Magnetization steps of spins 1/2 on a closed ladder of 6 rungs with crossed diagonals

All 12 sites have spin s = 1/2. H = Σ J Sᵢ·Sⱼ over 30 bonds:
J = 2 on 1–2, 1–6, 2–3, 3–4, 4–5, 5–6, 7–8, 7–12, 8–9, 9–10, 10–11, 11–12
J = 1 on 1–7, 1–8, 1–12, 2–7, 2–8, 2–9, 3–8, 3–9, 3–10, 4–9, 4–10, 4–11, 5–10, 5–11, 5–12, 6–7, 6–11, 6–12
Bound the lowest energy E(S) of each total spin. With M the total Sᶻ, which M are provably the ground state's in H − hM?

Bounds on E(S) are rounded outwards (lower ones down, upper ones up). Gaps, steps and percentages come from the printed numbers.

The polarized state has E(6) = 12×0.5 + 18×0.25 = 10.5. A magnon Σ uᵢS⁻ᵢ lowers this by ε if εuᵢ = Σⱼ J sⱼ(uᵢ − uⱼ). Here Σⱼ J sⱼ is 3.5 on every site, which leads to ε(ε − 3/2)²(ε − 3)(ε − 7/2)²(ε − 9/2)⁴(ε − 5)(ε − 6) = 0. The largest ε is 6. Magnons are bosons whose hard cores and SᶻSᶻ repulsion (J > 0) only raise the energy, so E(6 − k) ≥ 10.5 − 6k, and ε is the saturation field. A mode with this ε has u = 1 on {1,3,5,7,9,11} and −1 on {2,4,6,8,10,12}.

For S = 2, split H − 4M into solvable pieces and their symmetry images, whose minima add up to a lower bound. S(A) sums the spins on the sites A, and a ⊗ b → c gives the sizes of two spins and of their sum. M′ is a piece's own M:
  S₁·S₂ − M′ is least at 1/2 ⊗ 1/2 → 0: −0.75 − 1×0 = −0.75 [12 images]
  −S₁·S₇ is least at 1/2 ⊗ 1/2 → 1: −0.25; likewise S₂·S₈, S₃·S₉, S₄·S₁₀, S₅·S₁₁ and S₆·S₁₂
  0.5 S(1,2,7,8)² − M′ is least at spin 0: 0.5×0 − 1×0 = 0 [6 images]
Bonds in several pieces get their full J: 2×1 = 2 on 1–2; 2×1 − 1 = 1 on 1–7 (and bonds equivalent by symmetry). The pieces' fields total 4×1 = 4 on every site. Subtract the squares' s(s+1) terms, 9. The sum is −12×0.75 − 6×0.25 − 9 = −19.5, so at M = S, E(S) ≥ −19.5 + 4S.

A moment bound minimizes ⟨H⟩ requiring only ⟨O†O⟩ ≥ 0 for spin polynomials O of a given degree (at degree 3, scalars and vectors on connected sites), and that S² acts as S(S+1) in the moments used. From degree 2 it also uses two facts about a sector's lowest state: ⟨[H, Sᵢ·Sⱼ×Sₖ]⟩ = 0, and ⟨[O, [H, O]]⟩ ≥ 0 for O = Σ c Sᵢ·Sⱼ. At S = 2 the sizes are 7 (<0.1 s), 97 (0.1 s) and 629 (0.8 s) moments. Certified bounds on E(S), with the pieces retuned for each S:
S | multiplets | magnons ≥ | pieces ≥ | degree 1 ≥ | degree 2 ≥ | degree 3 ≥ | trial ≤
5 | 11 | 4.500 | 4.500 | −7.501 | 4.499 | 4.499 | 4.500
4 | 54 | −1.500 | −1.500 | −12.501 | −0.906 | −0.788 | −0.780
3 | 154 | −7.500 | −7.250 | −16.501 | −5.383 | −5.220 | −5.175
2 | 275 | −13.500 | −11.500 | −19.501 | −8.809 | −8.697 | −8.648
1 | 297 | −19.500 | −14.000 | −21.501 | −11.010 | −10.921 | −10.883
0 | 132 | −25.500 | −15.000 | −22.501 | −12.058 | −12.010 | −12.007

Relative to the spectrum's width, about 10.5 + 12.007 = 22.507, the worst gaps to the trial energies are 60% for magnons (at S = 0), 14% for pieces (at S = 1), 53% for degree 1 (at S = 5), 0.92% for degree 2 (at S = 3) and 0.22% for degree 3 (at S = 2).

M = S is lowest wherever its trial energy − hS is below the lower bound − hS′ of every other spin S′. That proves these steps below saturation:
  M = 0 between h = 0 and −10.921 + 12.007 = 1.086
  M = 1 between h = −10.883 + 12.01 = 1.127 and −8.697 + 10.883 = 2.186
  M = 2 between h = −8.648 + 10.921 = 2.273 and −5.22 + 8.648 = 3.428
  M = 3 between h = −5.175 + 8.697 = 3.522 and −0.788 + 5.175 = 4.387
  M = 4 between h = −0.78 + 5.22 = 4.44 and 4.5 + 0.78 = 5.28
  M = 5 between h = 4.5 + 0.788 = 5.288 and 10.5 − 4.5 = 6
The widest of these, at 1/3 of the full M, spans 19% of the saturation field.